Weighted cluster bounds for the t–J model on the simple cubic lattice at n = 2/3

Spin-½ electrons move on an infinite three-dimensional lattice, and the operators c are projected so that no site is doubly occupied. The bond vectors, in the lattice basis, are (1,0,0), (0,1,0), (0,0,1). Each site has six bonds.

  H = Σ_bonds [−t T_ij + J(S_i·S_j − (1/4) n_i n_j)],

with T_ij = Σ_σ (c†_iσ c_jσ + h.c.), n_i = n_i↑ + n_i↓ and S_i the spin at i. Here t = 1 and J = 1. There are n = 2/3 electrons per site, and e is the ground-state energy per site. How well do clusters of 2 to 10 sites bound e from below?

Bounds are rounded outwards (lower ones down, upper ones up), and a tiny safety margin can shift even round values. Unless stated otherwise, gaps and percentages come from the printed numbers.

Single bonds. First write H as a sum of two-site operators h.
  3 per cell: h = −T_12 + S_1·S_2 − 0.25 n_1 n_2. With N = 0 to 2 electrons the lowest levels are 0, −1 and −1.
A bond holds N = 4/3 on average, and the cheapest mixture has N = 1 and 2, with weights 2/3 and 1/3, so e ≥ 3 × [2/3 × (−1) + 1/3 × (−1)] = −3.0000.

Upper bounds come from trial states. Uncorrelated sites, filled at random, have energy −1/3. A Fermi sea with one fixed spin direction on each site in a tripled cell (hardly any net spin, densities that differ by up to 0.50 on equivalent sites) gives e ≤ −1.0237. Separate rods holding 2/3 of the bonds, in matrix-product states of bond dimension 120, give e ≤ −1.2782. A gap is the distance from a lower bound to −1.2782, relative to the energy −1/3 + 1.2782 ≈ 0.9449 gained over the uncorrelated sites.

Anderson's clusters. Averaging a ground state over the lattice's symmetries keeps its energy and gives equivalent terms equal means. So if a cluster operator h has the same total coefficient, for each type of term, as one cell of H − μ Σ n_i, then e − (2/3)μ = ⟨h⟩, which is at least the lowest level λ of h over all sectors of particle number and Sᶻ. Each bound has its own best μ, and a cluster's means refer to a mixture of the lowest states of h with the right density. The table gives the lower bound on e when each total is shared equally, and when the shares are optimized. Sites are named by position, so 100 is the site at (1,0,0).
row | sites | shape | bonds | largest sector | equal weights | optimized | gap | seconds
(a) | 000 001 010 | path | 2 | 6 | −3.0001 | −3.0001 | 182% | <0.1
(b) | 000 001 010 011 | 4-ring | 4 | 12 | −2.4362 | −2.4362 | 123% | <0.1
(c) | 000 001 010 100 | star | 3 | 12 | −2.4655 | −2.4655 | 126% | <0.1
(d) | 000 001 010 011 100 | 4-ring, one dangling site | 5 | 30 | −2.3360 | −2.2530 | 103% | 0.1
(e) | 001 010 011 012 021 | star | 4 | 30 | −2.1931 | −2.1920 | 97% | <0.1
(f) | 000 001 010 011 100 101 | two 4-rings | 7 | 90 | −2.2667 | −2.1491 | 92% | 0.1
(g) | 001 010 011 012 021 111 | star | 5 | 90 | −1.9871 | −1.9857 | 75% | <0.1
(h) | 000 001 010 011 100 101 110 | three 4-rings | 9 | 210 | −2.0610 | −2.0450 | 81% | 0.2
(i) | 011 101 110 111 112 121 211 | star | 6 | 210 | −1.8331 | −1.8320 | 59% | 0.3
(j) | 000 001 010 011 100 101 110 111 | six 4-rings | 12 | 560 | −1.9585 | −1.9585 | 72% | 0.2
(k) | 011 012 101 110 111 112 121 211 | 4-ring, four dangling sites | 8 | 560 | −2.0584 | −1.8314 | 59% | 0.9
(l) | 000 001 002 010 011 100 101 110 111 | six 4-rings, one dangling site | 13 | 1680 | −1.9962 | −1.9553 | 72% | 1
(m) | 010 011 012 101 110 111 112 121 211 | two 4-rings, three dangling sites | 10 | 1680 | −2.0890 | −1.8310 | 59% | 5
(n) | 000 001 002 010 011 012 100 101 110 111 | seven 4-rings | 15 | 4200 | −1.9873 | −1.9344 | 69% | 5
(o) | 010 011 012 021 101 110 111 112 121 211 | three 4-rings, two dangling sites | 12 | 4200 | −2.0383 | −1.8299 | 58% | 12
With equal weights (f), (h), (j), (k), (l), (m), (n) and (o) each lose to some smaller cluster. Optimized, (i) with 7 sites beats every equal-weight row. At equal size, optimized (e) beats (d), (g) beats (f), (i) beats (h), (k) beats (j), (m) beats (l) and (o) beats (n) despite having fewer bonds.

Number the sites as listed, from 1. Row (d) has bonds 12 13 15 24 34. Its optimized weights, at μ = 0.677, round to
  h = −1.33(T_12 + T_13)/2 − 0.406 T_15 − 1.264(T_24 + T_34)/2 + 1.613(S_1·S_2 + S_1·S_3)/2 + 0.733 S_1·S_5 + 0.654(S_2·S_4 + S_3·S_4)/2 − 0.205(n_1 n_2 + n_1 n_3)/2 − 0.479 n_1 n_5 − 0.066(n_2 n_4 + n_3 n_4)/2 + 0.231 n_1 − 0.876(n_2 + n_3)/2 − 0.428 n_4 + 0.396 n_5.
With 0, 1, 2, … electrons the lowest levels are about 0.00, −1.61, −2.704, −2.704, −2.705, −2.704. The proved minimum gives e ≥ −2.7047 + 0.677 × 2/3 ≥ −2.2534. A separate certificate, not shown, has less rounded coefficients, and its own minimum over all particle numbers gives −2.2530.

Row (f) has bonds 12 13 15 24 26 34 56. Its optimized weights, at μ = 0.07, round to
  h = −0.54 T_12 − 1.87(T_13 + T_15 + T_24 + T_26)/4 − 0.59(T_34 + T_56)/2 + 0.91 S_1·S_2 + 1.9(S_1·S_3 + S_1·S_5 + S_2·S_4 + S_2·S_6)/4 + 0.19(S_3·S_4 + S_5·S_6)/2 − 0.04 n_1 n_2 − 0.94(n_1 n_3 + n_1 n_5 + n_2 n_4 + n_2 n_6)/4 + 0.23(n_3 n_4 + n_5 n_6)/2 + 0.35(n_1 + n_2)/2 − 0.42(n_3 + n_4 + n_5 + n_6)/4.
The levels are about 0.00, −1.04, −1.89, −2.195, −2.196, −2.196, −2.08. The proved minimum gives e ≥ −2.1962 + 0.07 × 2/3 ≥ −2.1496. A separate certificate with less rounded coefficients gives −2.1491.

Row (g) has bonds 13 23 34 35 36. Its optimized weights, at μ = 0.23, round to
  h = −3(T_13 + T_23 + T_34 + T_35 + T_36)/5 + 3(S_1·S_3 + S_2·S_3 + S_3·S_4 + S_3·S_5 + S_3·S_6)/5 − 0.75(n_1 n_3 + n_2 n_3 + n_3 n_4 + n_3 n_5 + n_3 n_6)/5 − 0.08(n_1 + n_2 + n_4 + n_5 + n_6)/5 − 0.15 n_3.
The levels are about 0.00, −1.43, −2.135, −2.134, −2.139, −2.132, −2.03. The proved minimum gives e ≥ −2.1390 + 0.23 × 2/3 ≥ −1.9857.

Row (m) has bonds 12 15 23 26 37 46 56 67 68 69. In its certificate, at μ = 0.12, h is the sum over rows of the coefficient times the average of the operators.
operators | equal share | mean at equal shares (uncertified) | optimized coefficient, rounded
T_ij, total −3:
  T_12, T_23 | 1/5 | 0.49 | 0
  T_15, T_37 | 1/5 | 0.33 | 0
  T_26 | 1/10 | 0.28 | −0.51
  T_46, T_68, T_69 | 3/10 | 0.56 | −1.49
  T_56, T_67 | 1/5 | 0.26 | −1
S_i·S_j, total 3:
  S_1·S_2, S_2·S_3 | 1/5 | −0.17 | 0.01
  S_1·S_5, S_3·S_7 | 1/5 | −0.44 | 0
  S_2·S_6 | 1/10 | −0.05 | 0.49
  S_4·S_6, S_6·S_8, S_6·S_9 | 3/10 | −0.13 | 1.5
  S_5·S_6, S_6·S_7 | 1/5 | −0.05 | 1
n_i n_j, total −0.75:
  n_1 n_2, n_2 n_3 | 1/5 | 0.46 | 0
  n_1 n_5, n_3 n_7 | 1/5 | 0.63 | −0.01
  n_2 n_6 | 1/10 | 0.41 | −0.13
  n_4 n_6, n_6 n_8, n_6 n_9 | 3/10 | 0.25 | −0.35
  n_5 n_6, n_6 n_7 | 1/5 | 0.52 | −0.26
n_i, total −0.12:
  n_1, n_3 | 2/9 | 0.79 | 0.01
  n_2 | 1/9 | 0.66 | −0.01
  n_4, n_8, n_9 | 1/3 | 0.49 | −0.03
  n_5, n_7 | 2/9 | 0.83 | 0
  n_6 | 1/9 | 0.64 | −0.09
The levels are about 0.00, −1.27, −1.911, −1.914, −1.917, −1.916, −1.916, −1.916, −1.915, −1.870. The proved minimum gives e ≥ −1.9166 + 0.12 × 2/3 = −1.8366. A separate certificate with less rounded coefficients gives −1.8310. Equal weights let ⟨S_5·S_6⟩ exceed ⟨S_1·S_5⟩ by 0.39, and the optimum brings both to about −0.09. Sites 1 and 3 end up nearly unused.

Reweighting (m) gains 0.2580, or 32% of its gap at equal weights. By the unrounded bounds of separate runs, reweighting only S_i·S_j gives 39% of that gain, only T_ij gives 28%, only n_i n_j gives 16% and only n_i gives 14%. Reweighting all but S_i·S_j gives 50%, all but T_ij gives 64%, all but n_i n_j gives 98% and all but n_i gives over 99%.

The gap 0.5528 of (m) splits among the terms of H by the difference of their uncertified means:
term | coefficient per site | mean in the bound | in the best trial state | part of the gap
T_ij | −3 | 0.4183 | 0.2399 | 0.535
S_i·S_j | 3 | −0.0896 | −0.0793 | 0.031
n_i n_j | −0.75 | 0.4098 | 0.4273 | −0.013

Result: −1.8299 ≤ e ≤ −1.2782, a gap of 58%. The lower bound comes from row (o), by a separate certificate that is not shown. The best mean-field energy found, −1.0237, is too high by 0.2545 to 0.8062.